Closed-form bounds for [7]dendralene in the Hubbard model

The molecule is C₁₄H₁₆, with the SMILES C=CC(=C)C(=C)C(=C)C(=C)C(=C)C=C. Its 14 carbons, numbered in that order, have one π orbital each, and the 13 bonds are 1–2–3–4, 5–6, 7–8, 9–10, 11–12, 13–14, 3–5, 5–7, 7–9, 9–11 and 11–13. The Hamiltonian is H = −t Σ hᵢⱼ + U Σ nᵢ↑nᵢ↓, where hᵢⱼ = Σσ (c†ᵢσ cⱼσ + h.c.) hops along a bond. Here t = 1 and U = 2.4, so energies are in units of t.

We bracket E₀, the lowest energy of this finite lattice model with 14 π electrons, from the bond graph and its spectrum. Working figures are rounded, while bounds come from interval arithmetic.

Bounds are rounded outwards (lower ones down, upper ones up), and working figures to the nearest. Gaps and percentages come from the printed bounds.

The graph is bipartite, with the seven atoms 1, 3, 6, 7, 10, 11 and 14 on one sublattice and seven on the other, so by Lieb's theorem the ground state has spin 0. Its adjacency matrix A has no zero eigenvalues, and the eigenvalues are ±x, where y = x² solves y⁷ − 13y⁶ + 61y⁵ − 129y⁴ + 129y³ − 61y² + 13y − 1 = 0. So x = 2.2853, 1.9319, 1.4534, 1, 0.6880, 0.5176 and 0.4376. Dropping the repulsion gives E₀ ≥ −2Σx ≥ −16.628.

At half filling the repulsion equals 1.2Σ(nᵢ − 1)². Give each atom all of its repulsion and half of each hop. Its d neighbours act as one orbital with hopping √d/2, so that star's lowest energy is 0.6 − √(0.36 + d). With seven of degree 1, two of degree 2 and five of degree 3, E₀ ≥ −7×0.5662 − 2×0.9363 − 5×1.2331 = −12.0015.

Langer and Mattis's bound splits H − 8.4 by spin, into two copies of Tσ + 0.6Σsᵢ(nᵢσ − ½), where Tσ is one spin's hopping and sᵢ = 2nᵢ,−σ − 1 = ±1 is conserved. With s the diagonal matrix of those signs, each is at least −½tr√(A² + 0.36 − 0.6(As + sA)). Changing sign on one sublattice reverses only the last term, so by concavity it can be dropped:
E₀ ≥ 8.4 − tr√(A² + 0.36) ≈ 8.4 − 2(2.3628 + 2.0229 + 1.5724 + 1.1662 + 0.9129 + 0.7924 + 0.7426) = −10.7444, and the certified bound is E₀ ≥ −10.745.

Counting closed walks avoids the eigenvalues. From tr A² = 26, Jensen's inequality gives E₀ ≥ 8.4 − 14√(13/7 + 0.36) ≥ −12.447. The graph has 13 bonds, 17 two-bond paths, 20 three-bond paths and five three-armed stars, so tr A⁴ = 2×13 + 4×17 = 94 and tr A⁶ = 2×13 + 12×17 + 6×20 + 12×5 = 410. The Gauss rule with these moments of y = x² has nodes at the roots of 20y² − 103y + 57, 0.6306 and 4.5194, with weights 9.5844 and 4.4156. It can only overestimate √(y + 0.36), whose fourth derivative is negative, so E₀ ≥ −10.894, which recovers 91% of the 1.702 that Jensen lost.

For upper bounds, let the two spins fill the negative levels of −A with opposite staggered potentials ±Δ. At Δ = 0.7, with ω = √(x² + Δ²), each eigenvalue ±x contributes −x²/ω to the hopping energy and Δ/ω to the total staggered moment.

x | eigenvalues | ω | x²/ω | Δ/ω
2.2853 | 2 | 2.3901 | 2.1851 | 0.2929
1.9319 | 2 | 2.0548 | 1.8164 | 0.3407
1.4534 | 2 | 1.6132 | 1.3094 | 0.4339
1.0000 | 2 | 1.2207 | 0.8192 | 0.5734
0.6880 | 2 | 0.9815 | 0.4823 | 0.7132
0.5176 | 2 | 0.8706 | 0.3077 | 0.8040
0.4376 | 2 | 0.8255 | 0.2320 | 0.8480

The hopping energy is −14.3042, and the moment per atom is m = 0.57230. Each atom's double occupancy is (1 − mᵢ²)/4, and uneven moments only lower the total, so this spin-density wave's repulsion is at most 8.4(1 − m²) ≈ 5.6488, and E₀ ≤ −8.655. A self-consistent unrestricted determinant reaches −8.779, with |n↑ − n↓| = 0.71 (4, 12), 0.70 (6, 8, 10), 0.64 (1, 14), 0.47 (2, 13), 0.41 (5, 7, 9) and 0.40 (3, 11) on the atoms in brackets.

The free determinant Φ can also be mixed with Σ(nᵢ↑ − ½)(nᵢ↓ − ½)Φ. Φ's bond orders pᵢⱼ = (sign A)ᵢⱼ are 0.906 (1–2), 0.413 (2–3), 0.825 (3–4), 0.377 (3–5), 0.836 (5–6), 0.382 (5–7) and 0.834 (7–8) up to symmetry. Before rounding, they have Σp⁴ = 4.0224 over all pairs and Σp³ = 4.7228 over bonds. By Wick's theorem the new state has norm² v = (14 + 2×4.0224)/16 = 1.3778, and lies (16.6276 + 2×4.7228)/(4v) = 4.7309 above Φ. This two-state mixture has about −8.2276 + 2.36545 − √(2.36545² + 5.76v), and gives E₀ ≤ −9.540.

With the two-state mixture, −10.745 ≤ E₀ ≤ −9.540, a gap of 13% of that state's binding energy from separate atoms. Redoing the closed-form constructions at other U, with Δ retuned (to 0, the free determinant, for U ≤ 1), gives:

U | E₀ ≥ | ≤ spin-density wave | ≤ two-state mixture | gap to the best of these
0.5 | −15.007 | −14.877 | −14.949 | 0.39%
1 | −13.627 | −13.127 | −13.402 | 1.7%
2 | −11.450 | −9.720 | −10.594 | 8.1%
4 | −8.560 | −5.897 | −5.519 | 45%
8 | −5.509 | −3.164 | 4.055 | 74%
16 | −3.088 | −1.613 | 22.809 | 91%